An acceptor in a cubic valence band

The Luttinger parameters are γ₁ = 1, γ₂ = 0.3 and γ₃ = 0.4. With spin-3/2 matrices J, in effective atomic units, H = 0.875p² − 0.3Σ_a p_a²J_a² − 0.4Σ_(a<b) p_ap_b(J_aJ_b + J_bJ_a) − 1/r. Enclose E, the lowest level with F_z = L_z + J_z ≡ 3/2 mod 4 and even parity, in the 3D continuum.

Bounds, including intermediate ones, are rounded outwards (lower ones down, upper ones up). Gaps and percentages come from the printed numbers.

The bands' inverse masses are 0.4 and 1.6 along [001], and 0.2 and 1.8 along [111]. The kinetic energy is ½p·Gp for a 12×12 matrix G, whose symmetric choice has eigenvalues −0.4485 (×4), 1.249 (×4), 1.6 (×2) and 2.8 (×2). The momenta commute, so 0.37iε_abc J_c + 0.13iε_abc J_c³ can be added to G_ab for free, which makes them 0.1957 (×4), 0.2080 (×4), 0.80125 (×2) and 4.39125 (×2).

The kinetic energy is at least 0.0975p², and the sector's lowest Coulomb level has n = 1, so E ≥ −1/(2·0.195·1²) ≥ −2.565. From above, the trial function e^(−λr) with nℓ, m, spin = 1s, 0, 3/2 has ⟨H⟩ = 0.5λ² − λ, and λ = 1 gives E ≤ −0.5.

To prove E ≥ ε, show that H − ε has no negative eigenvalue. For a share t of the kinetic energy, write H − ε = [t(p² + λ²)/2 − 1/r] + W. The bracket is diagonal in the Sturmians, which are Coulomb functions with the common exponent λ and ⟨1/r⟩ = 1. Its entries are tλn − 1, with n = radial nodes + ℓ + 1, so only the first few are negative. W is a sum of squares ‖Xψ‖². Projecting each Xψ on a few Sturmians can only lower it, and leaves a finite matrix (Bazley–Fox).

Take t = 0.19, λ = 3.7 and ε = −1.301, so that W = ½p·(G − 0.19)p + 0.00045. Drop the last term, which is positive. Let c₁ to c₈ be ψ's coefficients on (nℓ, m, spin) = (1s, 0, 3/2), (2s, 0, 3/2), (3s, 0, 3/2), (3d, 2, −1/2), (3d, 1, 1/2), (3d, 0, 3/2), (3d, −1, −3/2), (3d, −2, −1/2). The bracket is nonnegative on all others, and on these it gives
  −0.297c₁² + 0.406c₂² + 1.109c₃² + 1.109c₄² + 1.109c₅² + 1.109c₆² + 1.109c₇² + 1.109c₈².
Projected on n ≤ 2, the term in p·(G − t)p adds
  1.124(c₁ − (√3/3)c₃ + 0.9979c₄ − 1.140c₅ + (20√6/81)c₆ − (20√3/243)c₈)²
  + 0.1967(c₄ − 0.03426c₅ + 1.207c₆ + 0.8129c₈)²
  + 0.1279(c₅ + 1.049c₆ − 1.253c₇ − 1.386c₈)²
  + 0.1051(c₆ − 0.5028c₇ − 0.3898c₈)²
  + 0.07450(c₇ + 1.098c₈)²
  + 0.06697(c₈)².
The sum has the diagonal 0.827, 0.406, 1.48, 2.42, 2.70, 2.05, 1.41, 1.68. Eliminating c₈ down to c₁ gives the pivots 1.68, 1.35, 2.01, 2.45, 1.62, 1.22, 0.406, 0.0073. With no negative pivots, E ≥ −1.301.

Now every square is projected on n ≤ N + 1 and ℓ ≤ max ℓ + 1. The upper bound is Rayleigh–Ritz's on n ≤ N, with its own λ, and both are checked in interval arithmetic.
N | max ℓ | functions | λ | t | lower | upper | gap/binding | seconds, given λ
1 | 0 | 1 | 3.5 | 0.194 | −1.34 | −0.50 | 0.83 | 0.1
2 | 1 | 2 | 3.5 | 0.19 | −1.28 | −0.50 | 0.77 | 0.09
3 | 2 | 8 | 3.5 | 0.17 | −1.085 | −0.960 | 0.12 | 0.1
5 | 4 | 29 | 3.5 | 0.16 | −1.040 | −1.003 | 0.036 | 0.1
7 | 5 | 59 | 3.5 | 0.16 | −1.028 | −1.0100 | 0.018 | 0.1
10 | 6 | 156 | 5 | 0.081 | −1.0206 | −1.0159 | 0.0046 | 0.2
14 | 7 | 268 | 6 | 0.056 | −1.0183 | −1.01669 | 0.0016 | 0.4
20 | 8 | 640 | 8 | 0.031 | −1.01739 | −1.01697 | 4.1e-4 | 2
λ and t are only roughly tuned in each row, so a row can do worse than an earlier bound. The binding energy obeys 1.01697 ≤ −E ≤ 1.01739, and relative gaps use its lower end. The earlier lower bounds fall short of the best upper one by 152% (G's least eigenvalue) and 28% (the worked projection).

Keeping only the lowest angular momenta, at N = 14 and the same λ, with t searched afresh:
max ℓ | its weight in ψ at N = 20 (uncertified) | lower | upper
0 | 0.7466 | −1.36 | −0.49
2 | 0.2474 | −1.040 | −0.998
4 | 0.0051 | −1.0202 | −1.0122

The best Ritz function's moments (uncertified), with the first trial's in brackets, are ⟨1/r⟩ ≈ 2.03 (1.00), ⟨r⟩ ≈ 0.807 (1.50), ⟨p²⟩ ≈ 6.63 (1.00), ⟨J_z⟩ ≈ 1.19 (1.50) and ⟨J_z²⟩ ≈ 1.81 (2.25).

Other levels, bounded the same way:
sector | level | lower | upper | level − E ≥ | ≤
F_z ≡ 1/2 mod 4, even | 1 | −1.0179 | −1.0167 | −0.0010 | 0.0007
F_z ≡ 3/2 mod 4, odd | 1 | −0.4328 | −0.4326 | 0.5841 | 0.5848
F_z ≡ 1/2 mod 4, odd | 1 | −0.4328 | −0.4326 | 0.5841 | 0.5848

Varying a factor on γ₂ and γ₃:
factor | binding at least | at most
0.3 | 0.5224 | 0.5227
0.6 | 0.6056 | 0.6060
0.9 | 0.8404 | 0.8412
1 | 1.0169 | 1.0174